Local energies for the spin-1/2 XXZ model on a graph of six sites and eight bonds

The bonds ⟨ij⟩ are 1–2, 1–3, 2–3, 2–4, 3–4, 4–5, 4–6, 5–6. H = Σ J [Δ SᵢᶻSⱼᶻ − SᵢˣSⱼˣ − SᵢʸSⱼʸ], in the sector whose total Sᶻ is N below its maximum. Enclose the lowest eigenvalue E₀ for
  (a) N = 3; J = 4; Δ = −2
  (b) N = 3; J = 4; Δ = 1

Bounds are rounded outwards (lower ones down, upper ones up). Percentages come from the rounded numbers as printed.

(a) No off-diagonal element is positive, so by Perron–Frobenius some ground state is nonnegative and has every symmetry. Up to the site permutations (2 3) and (5 6), and flipping all spins, the amplitudes (with their weights) are ψ₁ on ↓↓↓↑↑↑ (2), ψ₂ on ↓↓↑↓↑↑ (4), ψ₃ on ↓↓↑↑↓↑ (8), ψ₄ on ↓↑↑↓↓↑ (4), ψ₅ on ↓↑↑↑↓↓ (2). The weight w counts the configurations that share an amplitude. H is symmetric for the squared norm Σ wψ², and ⟨H⟩ = Σ wψ(Hψ)/Σ wψ². On the amplitudes, H acts as
  (Hψ)₁ = −8ψ₁ − 4ψ₂
  (Hψ)₂ = −2ψ₁ + 2ψ₂ − 4ψ₃ − 2ψ₅
  (Hψ)₃ = −2ψ₂ − 4ψ₄
  (Hψ)₄ = −8ψ₃ + 6ψ₄ − 2ψ₅
  (Hψ)₅ = −4ψ₂ − 4ψ₄
The row sums are −12, −6, −6, −4, −8, so E₀ ≥ −12 (Gershgorin).

For any positive ψ, the lowest level is a weighted average of the entry-by-entry ratios Hψ/ψ, as the overlap of ψ with that nonnegative ground state shows. So the least ratio is a lower bound (Barta), while ⟨H⟩ is an upper bound. ψ = (6, 2, 1, 1, 2) gives Hψ = (−56, −16, −8, −6, −12), with ratios of about −9.33, −8, −8, −6, −6. The least gives E₀ ≥ −28/3 ≥ −9.3334, and ⟨H⟩ = (−672 − 128 − 64 − 24 − 48)/(72 + 16 + 8 + 4 + 8) = −26/3 ≤ −8.6666.

ψ = (19, 5, 2, 2, 4) gives Hψ = (−172, −44, −18, −12, −28), with ratios of about −9.05, −8.8, −9, −6, −7. The least gives E₀ ≥ −172/19 ≥ −9.0527, and ⟨H⟩ = (−6536 − 880 − 288 − 96 − 224)/(722 + 100 + 32 + 16 + 32) = −4012/451 ≤ −8.8957.

ψ = (78, 19, 7, 6, 12) gives Hψ = (−700, −170, −62, −44, −100), with ratios of about −8.97, −8.95, −8.86, −7.33, −8.33. The least gives E₀ ≥ −350/39 ≥ −8.9744, and ⟨H⟩ = (−109200 − 12920 − 3472 − 1056 − 2400)/(12168 + 1444 + 392 + 144 + 288) ≤ −8.9393.

Hence −8.9744 ≤ E₀ ≤ −8.9393, a gap of 3.7% of the trial energy's depth below the best unsymmetrized configuration (at −8). Numerically (uncertified) E₀ ≈ −8.9447, so the lower bound has 85% of the slack.

(b) Now
  (Hψ)₁ = 4ψ₁ − 4ψ₂
  (Hψ)₂ = −2ψ₁ − 4ψ₂ − 4ψ₃ − 2ψ₅
  (Hψ)₃ = −2ψ₂ − 6ψ₃ − 4ψ₄
  (Hψ)₄ = −8ψ₃ − 6ψ₄ − 2ψ₅
  (Hψ)₅ = −4ψ₂ − 4ψ₄
The row sums are 0, −12, −12, −16, −8, so E₀ ≥ −16.

ψ = (1, 2, 3, 4, 2) gives Hψ = (−4, −26, −38, −52, −24), with ratios of about −4, −13, −12.67, −13, −12. The least gives E₀ ≥ −13, and ⟨H⟩ = (−8 − 208 − 912 − 832 − 96)/(2 + 16 + 72 + 64 + 8) = −1028/81 ≤ −12.6913.

ψ = (2, 7, 11, 15, 7) gives Hψ = (−20, −90, −140, −192, −88), with ratios of about −10, −12.86, −12.73, −12.8, −12.57. The least gives E₀ ≥ −90/7 ≥ −12.8572, and ⟨H⟩ = (−80 − 2520 − 12320 − 11520 − 1232)/(8 + 196 + 968 + 900 + 98) ≤ −12.7520.

ψ = (8, 32, 49, 67, 31) gives Hψ = (−96, −402, −626, −856, −396), with ratios of about −12, −12.56, −12.78, −12.78, −12.77. The least gives E₀ ≥ −856/67 ≥ −12.7762, and ⟨H⟩ = (−1536 − 51456 − 245392 − 229408 − 24552)/(128 + 4096 + 19208 + 17956 + 1922) ≤ −12.7532.

Hence −12.7762 ≤ E₀ ≤ −12.7532, a gap of 0.26% of the trial energy's depth below the best unsymmetrized configuration (at −4). Numerically E₀ ≈ −12.7539, so the lower bound has 97% of the slack.